Barta bounds for the 5fδ level of NaHe¹²⁺ at R = 2

An electron in ℝ³ has H = −½Δ − 11/r_A − 2/r_B in atomic units, with A and B fixed 2 apart. With ξ = (r_A+r_B)/2 and η = (r_B−r_A)/2, 5fδ is ρ²e^(2iφ)f(ξ)g(η), in cylindrical ρ and φ, where f has one node and g has one node. We enclose its energy E without any integral.

Bounds are rounded outwards (lower ones down, upper ones up). Gaps come from the printed bounds.

For E = −(1/2)p², 2r_Ar_B(H−E) acts on fg as the sum of
X = −(ξ²−1)∂² − 6ξ∂ + p²(ξ²−1) − 26ξ and Y = −(1−η²)∂² + 6η∂ + p²(1−η²) − 18η.
X's second eigenvalue α and Y's second β grow with p and cancel at 5fδ, so α + β ≥ 0 at some p proves E ≥ −(1/2)p². Barta's inequality, applied between the nodes, keeps them within the ranges of Xf/f and Yg/g for trial functions with the right numbers of nodes. These ratios have poles unless Xf and Yg vanish at the nodes.

From below, take p = 2.52, t = (ξ−1)/(ξ+1) in [0,1), and f = (ξ+1)^(2.16) e^(−2.52ξ)h(t). Then Xf/f has the term (5.04×5.16 − 26)ξ ≥ 0.0064, and the rest is −17.3664 − 8.9856t − [t(1−t)²h″ + (3 − 7.76t − 5.32t²)h′]/h. Put h = (t−0.325)exp(∫v dt) with v ≈ 0.2834, which makes Xf vanish at 0.325. That makes the rest
−8.9858 − 0.5975t + 1.1014t² − 0.0803t³,
whose turning and end values are −8.9858 at t = 0, −9.0685 at 0.28 and −8.5622 at 1. Adding the ξ term's 0.0064, α ≥ −9.063.
Put g = (η−0.55)exp(∫v dη) with v = ℓ + (η−0.55)(0.15), where ℓ ≈ 2.3656 has the least degree that makes Yg vanish at 0.55. Then Yg/g = 6.3504 − 18η − 6.3504η² − (1−η²)(5.3625 + 0.6849η + 0.0225η²) + 6η(2.2831 + 0.15η) − (−8.3022 − 4.7312η − 0.3η²), the last bracket coming from differentiating the factor (η−0.55). That is
9.2900 − 0.2552η + 0.1896η² + 0.6849η³ + 0.0225η⁴,
whose turning and end values are 9.0724 at η = −1, 9.3819 at −0.46, 9.2486 at 0.27 and 9.9319 at 1. So β ≥ 9.072, α + β ≥ 0.009, and E ≥ −(1/2)(2.52)² ≥ −3.176. Here and below, coefficients are shown rounded, but each step and value uses the exact ones.

From above, take p = 2.495, and f = (ξ+1)^(2.21) e^(−2.495ξ)h(t). Then Xf/f has the term (4.99×5.21 − 26)ξ ≤ −0.0021, and the rest is −17.6579 − 9.3041t − [t(1−t)²h″ + (3 − 7.56t − 5.42t²)h′]/h. Put h = (t−0.3296)exp(∫v dt) with v ≈ 0.2720, which makes Xf vanish at 0.3296. That makes the rest
−9.3719 − 0.9931t + 1.0782t² − 0.0740t³,
whose turning and end values are −9.3719 at t = 0, −9.6084 at 0.48 and −9.3608 at 1. Adding the ξ term's −0.0021, α ≤ −9.362.
Put g = (η−0.545)exp(∫v dη) with v = ℓ + (η−0.545)(0.073), where ℓ ≈ 2.3258 has the least degree that makes Yg vanish at 0.545. Then Yg/g = 6.2250 − 18η − 6.2250η² − (1−η²)(5.2990 + 0.3338η + 0.0053η²) + 6η(2.2860 + 0.073η) − (−8.3892 − 4.6517η − 0.146η²)
= 9.3152 + 0.0342η − 0.3474η² + 0.3338η³ + 0.0053η⁴,
whose turning and end values are 8.6052 at η = −1, 9.3161 at 0.05, 9.2831 at 0.63 and 9.3411 at 1. So β ≤ 9.342, α + β ≤ −0.02, and E ≤ −(1/2)(2.495)² ≤ −3.112.

At p = 2.52, α's floor −9.063 becomes −12.58 with the node 0.325 at 0.315 and −10.40 with the node 0.325 at 0.335. At p = 2.52, β's floor 9.072 becomes 6.45 with the node 0.55 at 0.5, 6.31 with the node 0.55 at 0.6 and 7.67 without the coefficient 0.15. Without (ξ+1)^(2.16), Xf/f would fall like −10.88ξ and give no bound.

Tuning p, the nodes and the polynomials in the two exponents, of the listed degrees in t and η, gives these bounds on E. It starts from a fit to the finite-difference results below. The slack is how far the floors lie under α and β at the true p.
degrees | lower | upper | gap/(−E) | slack under α, β | time
1, 1 | −3.26 | −3.10 | 5.1% | 0.03, 0.9 | 60 ms
1, 2 | −3.157 | −3.117 | 1.3% | 0.03, 0.1 | 90 ms
2, 3 | −3.1411 | −3.1377 | 0.11% | 0.005, 0.02 | 90 ms
2, 4 | −3.1393 | −3.1381 | 0.038% | 0.005, 0.002 | 80 ms
3, 5 | −3.138556 | −3.138465 | 0.0029% | 4×10⁻⁵, 0.0004 | 0.1 s
4, 7 | −3.1385148 | −3.1385136 | 3.8×10⁻⁵% | 6×10⁻⁶, <10⁻⁶ | 0.1 s

Finite differences, uncertified, give E ≈ −3.13851 and α = −β ≈ −9.330, with f vanishing at t ≈ 0.328 and g vanishing at η ≈ 0.545.